The order of the low levels of two electrons on four charges 3/2 (60° rhombus, R = 1.5 bohr)

Two electrons move in the continuum around fixed point charges: X(1), X(2), X(3) and X(4) go round a rhombus of side R, whose angle at X(1) is 60°, where R = 1.5. In atomic units Ĥ = h₁ + h₂ + 1/r₁₂, with h = −∇²/2 − (3/2)/r_X(1) − (3/2)/r_X(2) − (3/2)/r_X(3) − (3/2)/r_X(4). Energies omit the Coulomb energy among the centres, 5·(9/4)/1.5 + (9/4)/2.598 ≈ 8.366. The point group is D2h, with X(1) at (1.30, 0, 0), X(2) at (0, 0.75, 0), X(3) at (−1.30, 0, 0) and X(4) at (0, −0.75, 0). Levels are numbered 1¹Ag, 2¹Ag, … in each sector. How much of their order can be proved?

Bounds are rounded outwards (lower ones down, upper ones up). Gaps come from the printed numbers.

The states of h below −0.91 are counted by the eigenvalues above 1 of its Birman–Schwinger kernel. Expanding that in 1540 Sturmians, with a bound on the rest, shows that eigenvalue number 29 is at most 0.963, so there are only 28: 7×ag + 5×b₃u + 5×b₂u + 4×b₁u + 2×b₁g + 2×b₂g + 2×b₃g + au. Gaussian orbitals |i⟩ approximate those, and b₃u + 2×ag + b₁g + b₂g + b₂u + b₃g more allow for correlation. Bounds on their residuals prove h ≥ Σ eᵢ|i⟩⟨i| − 0.91(1 − P), where P projects on all 35. These are the main ones used below, with their radius about the centre of charge, their mean inverse distance from each kind of centre (which shows where they sit) and their e:

orbital | √⟨r²⟩ | ⟨1/r_X(1)⟩ | ⟨1/r_X(2)⟩ | e
1ag | 1.04 | 0.81 | 1.16 | −4.580
1b₃u | 1.46 | 1.09 | 0.70 | −3.544
1b₂u | 1.27 | 0.63 | 1.24 | −3.361
2ag | 1.65 | 1.00 | 0.78 | −2.738
1b₁u | 1.6 | 0.58 | 0.69 | −2.552
3ag | 2.3 | 0.50 | 0.58 | −2.013
1b₁g | 2.1 | 0.57 | 0.58 | −1.914
1b₂g | 2.2 | 0.54 | 0.50 | −1.787

Without repulsion a configuration has its bare energy, the sum of its e. A state with an electron outside P is only known to lie above −4.580 − 0.91 = −5.490, a ceiling on every bound from these orbitals. Bazley's projection restores part of the repulsion: by Cauchy–Schwarz, 1/r₁₂ is at least the operator that is (Q r₁₂ Q)⁻¹ on a set Q of configurations and 0 elsewhere, so that replacement lowers every level. Here Q holds all 1225 products, and the true Ĥ in the same space gives upper bounds (43 s). Each gap is relative to the level's distance below the one-electron ion at −4.579.

level | leading configuration (uncertified) | its bare energy | lower | upper | gap
1¹Ag | (1ag)² 97% | −4.580 − 4.580 = −9.160 | −8.325 | −8.280 | 1.2%
1³B₃u | 1ag 1b₃u 99% | −4.580 − 3.544 = −8.124 | −7.565 | −7.551 | 0.47%
1¹B₃u | 1ag 1b₃u 96% | −4.580 − 3.544 = −8.124 | −7.331 | −7.268 | 2.3%
1³B₂u | 1ag 1b₂u 99% | −4.580 − 3.361 = −7.941 | −7.330 | −7.313 | 0.62%
1¹B₂u | 1ag 1b₂u 95% | −4.580 − 3.361 = −7.941 | −7.046 | −6.973 | 3.0%
1³Ag | 1ag 2ag 99% | −4.580 − 2.738 = −7.318 | −6.747 | −6.716 | 1.5%
2¹Ag | 1ag 2ag 68% | −4.580 − 2.738 = −7.318 | −6.735 | −6.698 | 1.7%
1³B₁u | 1ag 1b₁u 98% | −4.580 − 2.552 = −7.132 | −6.574 | −6.549 | 1.3%
1¹B₁u | 1ag 1b₁u 95% | −4.580 − 2.552 = −7.132 | −6.480 | −6.422 | 3.1%
3¹Ag | (1b₃u)² 65% | −3.544 − 3.544 = −7.088 | −6.326 | −6.234 | 5.6%
1¹B₁g | 1b₃u 1b₂u 87% | −3.544 − 3.361 = −6.905 | −6.325 | −6.305 | 1.2%
1³B₁g | 1b₃u 1b₂u 99% | −3.544 − 3.361 = −6.905 | −6.319 | −6.299 | 1.2%
2³Ag | 1ag 3ag 97% | −4.580 − 2.013 = −6.593 | −6.132 | −6.117 | 0.98%
4¹Ag | 1ag 3ag 80% | −4.580 − 2.013 = −6.593 | −6.105 | −6.062 | 2.9%
2³B₁g | 1ag 1b₁g 97% | −4.580 − 1.914 = −6.494 | −6.002 | −5.985 | 1.2%
5¹Ag | (1b₂u)² 60% | −3.361 − 3.361 = −6.722 | −5.957 | −5.909 | 3.6%
2¹B₁g | 1ag 1b₁g 83% | −4.580 − 1.914 = −6.494 | −5.944 | −5.903 | 3.1%
1¹B₂g | 1ag 1b₂g 89% | −4.580 − 1.787 = −6.367 | −5.911 | −5.893 | 1.4%
1³B₂g | 1ag 1b₂g 96% | −4.580 − 1.787 = −6.367 | −5.908 | −5.890 | 1.4%

The same calculation puts every other level at −5.827 or above, so exactly 11·1 + 8·3 = 35 states lie lower, counting each level's spin and spatial degeneracy. The proved order is 1¹Ag < 1³B₃u < {1¹B₃u, 1³B₂u} < 1¹B₂u < {1³Ag, 2¹Ag} < 1³B₁u < 1¹B₁u < {3¹Ag, 1¹B₁g, 1³B₁g} < 2³Ag < 4¹Ag < 2³B₁g < {5¹Ag, 2¹B₁g, 1¹B₂g, 1³B₂g}, with chains of overlapping enclosures in braces. Within braces, 5¹Ag lies below 1³B₂g. Repulsion puts 2³B₁g below 5¹Ag, although 1ag 1b₁g starts 0.228 above (1b₂u)².

Separate Temple–Lehmann bounds with correlated Gaussians narrow 1¹Ag to [−8.2859207, −8.2858560], 1³B₃u to [−7.5525588, −7.5525160] and 1³B₂u to [−7.3153324, −7.3152684].

Where one configuration makes up at least half of both a triplet and a singlet of the same symmetry, the best of these enclosures test Hund's rule. The means are those of the pure configuration in each spin:

configuration | levels | ⟨r₁₂⟩ | ⟨1/r₁₂⟩ | singlet − triplet | lower level
1ag 1b₃u | 1³B₃u, 1¹B₃u | 1.93, 1.39 | 0.589, 0.925 | [0.2215160, 0.2845588] | triplet
1ag 1b₂u | 1³B₂u, 1¹B₂u | 1.77, 1.25 | 0.642, 1.07 | [0.2692684, 0.3423324] | triplet
1ag 2ag | 1³Ag, 2¹Ag | 1.85, 1.75 | 0.615, 0.812 | [−0.019, 0.049] | undecided
1ag 1b₁u | 1³B₁u, 1¹B₁u | 1.92, 1.66 | 0.602, 0.768 | [0.069, 0.152] | triplet
1b₃u 1b₂u | 1³B₁g, 1¹B₁g | 1.83, 1.81 | 0.621, 0.675 | [−0.026, 0.014] | undecided
1ag 3ag | 2³Ag, 4¹Ag | 2.33, 2.28 | 0.499, 0.595 | [0.012, 0.070] | triplet
1ag 1b₁g | 2³B₁g, 2¹B₁g | 2.19, 2.15 | 0.534, 0.595 | [0.041, 0.099] | triplet
1ag 1b₂g | 1³B₂g, 1¹B₂g | 2.31, 2.28 | 0.503, 0.540 | [−0.021, 0.015] | undecided